Order of two Bloch levels at Γ in a base-centred monoclinic lattice with space group C2/m

A particle in the infinite continuum has H = −∇² + V, with

V = −0.2 C₁ + 0.3 C₂
C₁ = cos z
C₂ = cos x cos y

The coordinates are the phases bᵢ·r of the conventional cell's reciprocal basis, so ∇² = ∂x² + 0.5∂x∂z + 1.25∂y² + 1.5∂z², with energies in units of ħ²b₁²/2m. Reciprocal vectors G = (h, j, l) have integer entries with h + j even, and |G|² = h² + 0.5hl + 1.25j² + 1.5l².

At Bloch vector k = (0, 0, 0), sector A is odd under (x, y, z) → (x, −y, z) and (−x, −y, −z). Sector B is even under (−x, −y, −z), and odd under (x, −y, z). Bound their lowest levels, E_A and E_B, and Δ = E_B − E_A.

Bounds are rounded outwards (lower ones down, upper ones up). Percentages, and bounds on Δ for this V, come from the printed numbers.

Term by term, V ≥ v = −(0.2×1 + 0.3×1) = −0.5.

Sector A has symmetrized waves of kinetic energy 2.25, 3.25, 4.25, …, of which eight are needed.

function | kinetic energy t | mean square
f₁ = cos x sin y | 2.25 | 1/4
f₂ = cos(x − z) sin y | 3.25 | 1/4
f₃ = cos(x + z) sin y | 4.25 | 1/4
f₄ = sin 2y | 5 | 1/2
f₅ = sin 2y cos z | 6.5 | 1/4
f₆ = cos(x − 2z) sin y | 7.25 | 1/4
f₇ = cos 2x sin 2y | 9 | 1/4
f₈ = cos(2x − z) sin 2y | 9.5 | 1/4

C₁f₁ = (1/2) f₂ + (1/2) f₃
C₂f₁ = (1/4) f₄ + (1/4) f₇
Vf₁ = −0.1 f₂ − 0.1 f₃ + 0.075 f₄ + 0.075 f₇
C₁f₂ = (1/2) f₁ + (1/2) f₆
C₂f₂ = (1/4) f₅ + (1/4) f₈
Vf₂ = −0.1 f₁ + 0.075 f₅ − 0.1 f₆ + 0.075 f₈

So f₁ has energy θ = 2.25, and squared couplings (after normalization) w₂ = 0.1² = 0.01, w₃ = 0.1² = 0.01, w₄ = 0.075²×2 = 0.01125 and w₇ = 0.075² = 0.005625. Orthogonal to f₁ and f₂, H ≥ t + v ≥ 4.25 − 0.5 = 3.75. So E = 2.2277 is a lower bound if the Schur complement of H − E on f₁ and f₂ is nonnegative. Each other function lowers that by at most the product of its couplings over t + v − E, which leaves 1/4 × [[a, b], [b, c]], with
a = 0.0223 − 0.01/1.5223 − 0.01125/2.2723 − 0.005625/6.2723 ≥ 0.00988
c = 1.0223 − 0.005625/3.7723 − 0.01/4.5223 − 0.005625/6.7723 ≥ 1.01776
b = −0.1
As a > 0 and ac ≥ b², E_A ≥ 2.2277. From above, f₁ + u f₂ has energy (2.25 − 0.2 u + 3.25 u²)/(1 + u²), and u = 0.099 gives E_A ≤ 2.2401.

Sector B starts at t = 2.25, 3.25, 4.25, …, of which seven are needed.

function | t | mean square
g₁ = sin x sin y | 2.25 | 1/4
g₂ = sin(x − z) sin y | 3.25 | 1/4
g₃ = sin(x + z) sin y | 4.25 | 1/4
g₄ = sin 2y sin z | 6.5 | 1/4
g₅ = sin(x − 2z) sin y | 7.25 | 1/4
g₆ = sin 2x sin 2y | 9 | 1/4
g₇ = sin(2x − z) sin 2y | 9.5 | 1/4

C₁g₁ = (1/2) g₂ + (1/2) g₃
C₂g₁ = (1/4) g₆
Vg₁ = −0.1 g₂ − 0.1 g₃ + 0.075 g₆
C₁g₂ = (1/2) g₁ + (1/2) g₅
C₂g₂ = −(1/4) g₄ + (1/4) g₇
Vg₂ = −0.1 g₁ − 0.075 g₄ − 0.1 g₅ + 0.075 g₇

Here θ = 2.25, and w₂ = 0.1² = 0.01, w₃ = 0.1² = 0.01 and w₆ = 0.075² = 0.005625. Keeping g₁ and g₂, with E = 2.2326 below 4.25 − 0.5:
a = 0.0174 − 0.01/1.5174 − 0.005625/6.2674 ≥ 0.00991
c = 1.0174 − 0.005625/3.7674 − 0.01/4.5174 − 0.005625/6.7674 ≥ 1.01286
b = −0.1
As a > 0 and ac ≥ b², E_B ≥ 2.2326. From above, g₁ + u g₂ has energy (2.25 − 0.2 u + 3.25 u²)/(1 + u²), and u = 0.099 gives E_B ≤ 2.2401.

So far −0.0075 ≤ Δ ≤ 0.0124, which leaves the order open. Now let P project on a sector's n functions of least kinetic energy, listed above or not. Ritz's upper bound ignores the rest. Schur's lower bound keeps the couplings to them, but lowers V to −0.5 among them. Aronszajn's lowers W = V + 0.5 ≥ 0 to WP(PWP)⁻¹PW, and also bounds the second level, which Temple's inequality needs.

sector | n | Ritz (upper) | Schur | Aronszajn | Temple | (upper − best lower)/splitting | time
A | 1 | 2.250 | 2.218 | 2.220 | 2.181 | 736% | 4 ms
A | 3 | 2.2352 | 2.2293 | 2.2294 | 2.2185 | 142% | 4 ms
A | 7 | 2.230267 | 2.230246 | 2.230247 | 2.230125 | 0.49% | 4 ms
A | 18 | 2.23024823 | 2.23024817 | 2.23024817 | 2.23024735 | 0.0015% | 4 ms
B | 1 | 2.250 | 2.223 | 2.224 | 2.202 | 638% | 3 ms
B | 3 | 2.23519 | 2.23425 | 2.23426 | 2.22953 | 23% | 3 ms
B | 7 | 2.234336 | 2.234322 | 2.234322 | 2.234240 | 0.34% | 3 ms
B | 17 | 2.23432312 | 2.23432306 | 2.23432306 | 2.23432237 | 0.0015% | 4 ms

Hence 0.00407483 ≤ Δ ≤ 0.00407495, and A is lower. Among all the levels at this k (uncertified), E_A is band 5.

First-order perturbation theory gives Δ = 0, missing the splitting. Second order gives 2.25 − 0.01/1 − 0.01/2 − 0.01125/2.75 − 0.005625/6.75 ≈ 2.230076 for A, which is provably too low, by about 4.2% of |Δ|. For B it gives 2.25 − 0.01/1 − 0.01/2 − 0.005625/6.75 ≈ 2.234167, which is provably too low, by about 3.8% of |Δ|.

By Hellmann–Feynman, ⟨C⟩ is a level's slope in that term's amplitude. Every term has mean 0 in f₁ and g₁. The means in the converged states are uncertified, and the last column is proved.

term | mean in state A | in state B | Δ without the term
C₁ | 0.15 | 0.15 | [0.00408, 0.00409]
C₂ | −0.03 | −0.01 | [−0.000001, 0.000001]